Where Temple's bound loses for ¹A′, ³A′ and ³A″ in HeH₃³⁺ (R × 5R/4 rectangle, R = 1.5 bohr)

Two electrons move in the continuum around fixed nuclei: He, H(1), H(2) and H(3) go round a rectangle, whose side He–H(1) is R and whose side H(1)–H(2) is 5R/4, where R = 1.5. In atomic units Ĥ = h₁ + h₂ + 1/r₁₂, with h = −∇²/2 − 2/r_He − 1/r_H(1) − 1/r_H(2) − 1/r_H(3). Energies omit the nuclear repulsion, 1/1.5 + 2/1.5 + 1/1.875 + 2/1.875 + 1/2.401 + 2/2.401 ≈ 4.849. The point group is Cs, with He at (0.96, 0, 0), H(1) at (0.02, 1.17, 0), H(2) at (−1.44, 0, 0) and H(3) at (−0.50, −1.17, 0). In each of the sectors ¹A′ (totally symmetric), ³A′ and ³A″ (transforming like z), the levels are E₀ ≤ E₁ ≤ …, with each multiplet counted once. How is a trial function's residual spread over kinetic energy, and what does weighting it gain?

Bounds are rounded outwards (lower ones and ρ down, upper ones up), and gaps and percentages come from the printed numbers. Gaps, w and w·m are rounded up, and shares of ‖r‖² down.

Certified lower bounds on the levels of h include −3.690 (1a′), −2.631 (2a′), −2.298 (3a′), −1.843 (1a″), −1.693 (4a′), −1.264 (2a″) and −1.190 (3a″). Their sums bound the levels of Ĥ, as the repulsion is positive. Bazley's projection, 1/r₁₂ ≥ (Q r₁₂ Q)⁻¹ with Q spanned by the pairs of 24 orbitals, restores part of it:

sector | some low configurations without repulsion | Bazley's E₀ ≥ | Bazley's E₁ ≥
¹A′ | (1a′)² −7.380, 1a′ 2a′ −6.321, 1a′ 3a′ −5.988 | −6.421 | −5.646
³A′ | 1a′ 2a′ −6.321, 1a′ 3a′ −5.988, 1a′ 4a′ −5.383 | −5.816 | −5.445
³A″ | 1a′ 1a″ −5.533, 1a′ 2a″ −4.954, 1a′ 3a″ −4.880 | −5.017 | −4.630

For a normalized ψ of K symmetrized correlated Gaussians, λ = ⟨Ĥ⟩ is an upper bound and r = (Ĥ − λ)ψ is the residual. If λ < ρ ≤ E₁, then (Ĥ − E₀)(Ĥ − ρ) ≥ 0, which gives Temple's E₀ ≥ λ − ‖r‖²/(ρ − λ). Even with half its kinetic energy, h is certified to stay above −6.2. So with T the electrons' kinetic energy and any s > 0, Ĥ + c ≥ (T + s)/2 for c = 12.4 + s/2. Dividing the product by Ĥ + c discounts the residual's short wavelengths, and gives the weighted bound E₀ ≥ λ − μ(ρ + c)/(ρ − λ) for a certified μ ≥ 2⟨r|(T + s)⁻¹|r⟩. Both norms are rounded up far enough to cover the rounding of λ.

Both norms come from m(t) = ⟨r|exp(−tT)|r⟩, in which kinetic energies above about 1/t are damped: ‖r‖² = m(0), and μ must be at least 2∫exp(−st)m(t)dt over t > 0. That integrand is convex, so trapezoids overestimate it, and any μ ≥ Σ w·m will do. The weight w is exp(−st) times the lengths of the intervals beside t, with 2/s for the unbounded one. Each sector's first table has m for several bases, and that sum for the largest, all rounded up. Its second compares some smaller bases' gaps with their error, estimated by the height δ of their λ above the best one.

¹A′ has ρ = −5.646, s = 2 and c = 13.4:

t | m, K = 16 | m, K = 64 | m, K = 256 | w | w·m
0 | 2.34 | 0.610 | 0.115 | 2.00×10⁻⁵ | 2.30×10⁻⁶
2×10⁻⁵ | not computed | not computed | 0.00820 | 0.000100 | 8.20×10⁻⁷
0.0001 | not computed | 0.105 | 0.00251 | 0.000480 | 1.21×10⁻⁶
0.0005 | 0.779 | 0.0452 | 0.000808 | 0.00190 | 1.54×10⁻⁶
0.002 | 0.376 | 0.0168 | 0.000302 | 0.00947 | 2.86×10⁻⁶
0.01 | 0.146 | 0.00505 | 9.81×10⁻⁵ | 0.0471 | 4.63×10⁻⁶
0.05 | 0.0318 | 0.00138 | 2.37×10⁻⁵ | 0.172 | 4.08×10⁻⁶
0.2 | 0.00608 | 0.000256 | 3.51×10⁻⁶ | 0.637 | 2.24×10⁻⁶
1 | 0.000517 | 1.50×10⁻⁵ | 1.80×10⁻⁷ | 0.244 | 4.40×10⁻⁸

The sum is at most 1.98×10⁻⁵. With μ = 1.98×10⁻⁵ and λ = −6.369510 the gap is 1.98×10⁻⁵·7.754/0.723510 ≤ 0.000213, against Temple's 0.115/0.723510 ≤ 0.159. So E₀ ∈ [−6.369723, −6.369510].

K | λ | δ | ‖r‖² | μ | Temple gap/δ | weighted gap/δ
2 | −6.215 | 0.155 | 6.17 | 0.254 | 70 | 22
4 | −6.280 | 0.0895 | 4.65 | 0.151 | 82 | 21
8 | −6.335 | 0.0345 | 3.63 | 0.0695 | 153 | 23
16 | −6.358 | 0.0115 | 2.34 | 0.0226 | 286 | 21
32 | −6.3670 | 0.00251 | 0.976 | 0.00584 | 539 | 25

³A′ has ρ = −5.445, s = 2 and c = 13.4:

t | m, K = 16 | m, K = 64 | m, K = 256 | w | w·m
0 | 2.27 | 0.607 | 0.106 | 2.00×10⁻⁵ | 2.12×10⁻⁶
2×10⁻⁵ | not computed | not computed | 0.00904 | 0.000100 | 9.04×10⁻⁷
0.0001 | not computed | 0.123 | 0.00271 | 0.000480 | 1.31×10⁻⁶
0.0005 | 0.820 | 0.0529 | 0.000966 | 0.00190 | 1.84×10⁻⁶
0.002 | 0.381 | 0.0201 | 0.000380 | 0.00947 | 3.60×10⁻⁶
0.01 | 0.149 | 0.00612 | 0.000123 | 0.0471 | 5.80×10⁻⁶
0.05 | 0.0348 | 0.00154 | 3.15×10⁻⁵ | 0.172 | 5.42×10⁻⁶
0.2 | 0.00759 | 0.000269 | 5.18×10⁻⁶ | 0.637 | 3.30×10⁻⁶
1 | 0.000605 | 1.51×10⁻⁵ | 3.17×10⁻⁷ | 0.244 | 7.74×10⁻⁸

The sum is at most 2.44×10⁻⁵. With μ = 2.44×10⁻⁵ and λ = −5.807889 the gap is 2.44×10⁻⁵·7.955/0.362889 ≤ 0.000535, against Temple's 0.106/0.362889 ≤ 0.293. So E₀ ∈ [−5.808424, −5.807889].

K | λ | δ | ‖r‖² | μ | Temple gap/δ | weighted gap/δ
2 | −5.647 | 0.161 | 5.46 | 0.249 | 168 | 61
4 | −5.719 | 0.0889 | 3.88 | 0.119 | 159 | 39
8 | −5.770 | 0.0379 | 2.98 | 0.0674 | 242 | 44
16 | −5.795 | 0.0129 | 2.27 | 0.0244 | 503 | 43

³A″ has ρ = −4.63, s = 2 and c = 13.4:

t | m, K = 16 | m, K = 64 | m, K = 256 | w | w·m
0 | 1.38 | 0.416 | 0.0998 | 2.00×10⁻⁵ | 2.00×10⁻⁶
2×10⁻⁵ | not computed | not computed | 0.00600 | 0.000100 | 6.00×10⁻⁷
0.0001 | not computed | 0.0586 | 0.00261 | 0.000480 | 1.26×10⁻⁶
0.0005 | 0.351 | 0.0239 | 0.00111 | 0.00190 | 2.11×10⁻⁶
0.002 | 0.150 | 0.0101 | 0.000515 | 0.00947 | 4.88×10⁻⁶
0.01 | 0.0717 | 0.00319 | 0.000200 | 0.0471 | 9.42×10⁻⁶
0.05 | 0.0201 | 0.000924 | 5.95×10⁻⁵ | 0.172 | 1.03×10⁻⁵
0.2 | 0.00384 | 0.000209 | 1.11×10⁻⁵ | 0.637 | 7.08×10⁻⁶
1 | 0.000274 | 1.24×10⁻⁵ | 5.98×10⁻⁷ | 0.244 | 1.46×10⁻⁷

The sum is at most 3.78×10⁻⁵. With μ = 3.78×10⁻⁵ and λ = −5.007615 the gap is 3.78×10⁻⁵·8.77/0.377615 ≤ 0.000878, against Temple's 0.0998/0.377615 ≤ 0.265. So E₀ ∈ [−5.008493, −5.007615].

K | λ | δ | ‖r‖² | μ | Temple gap/δ | weighted gap/δ
1 | −4.674 | 0.334 | 3.67 | 0.462 | 250 | 276
2 | −4.904 | 0.104 | 4.12 | 0.167 | 145 | 51
4 | −4.961 | 0.0466 | 2.91 | 0.0705 | 189 | 40
8 | −4.989 | 0.0186 | 1.91 | 0.0305 | 286 | 40

At most 2.72 m(t) of ‖r‖² can lie at kinetic energies T < 1/t, so the rest lies higher. That share is shown for the largest basis, using a lower bound on its ‖r‖². The table also gives the factors by which the error and the two norms fall as K grows, and the enclosure's width relative to the ionization energy (the ion's ground energy, from a separate trial function, less this level's upper bound: −3.689 + 6.369 = 2.680 for ¹A′, −3.689 + 5.807 = 2.118 for ³A′, −3.689 + 5.007 = 1.318 for ³A″).

sector | share of ‖r‖² | K | δ falls by | μ by | ‖r‖² by | width | seconds for the largest basis
¹A′ | 1 − 2.72·0.00820/0.114 ≥ 80% at T > 50000 | 8 → 32 | 14 | 12 | 3.7 | 0.0079% | 34
³A′ | 1 − 2.72·0.00904/0.105 ≥ 76% at T > 50000 | 4 → 16 | 6.9 | 4.9 | 1.7 | 0.025% | 34
³A″ | 1 − 2.72·0.00600/0.0993 ≥ 83% at T > 50000 | 2 → 8 | 5.6 | 5.5 | 2.2 | 0.067% | 62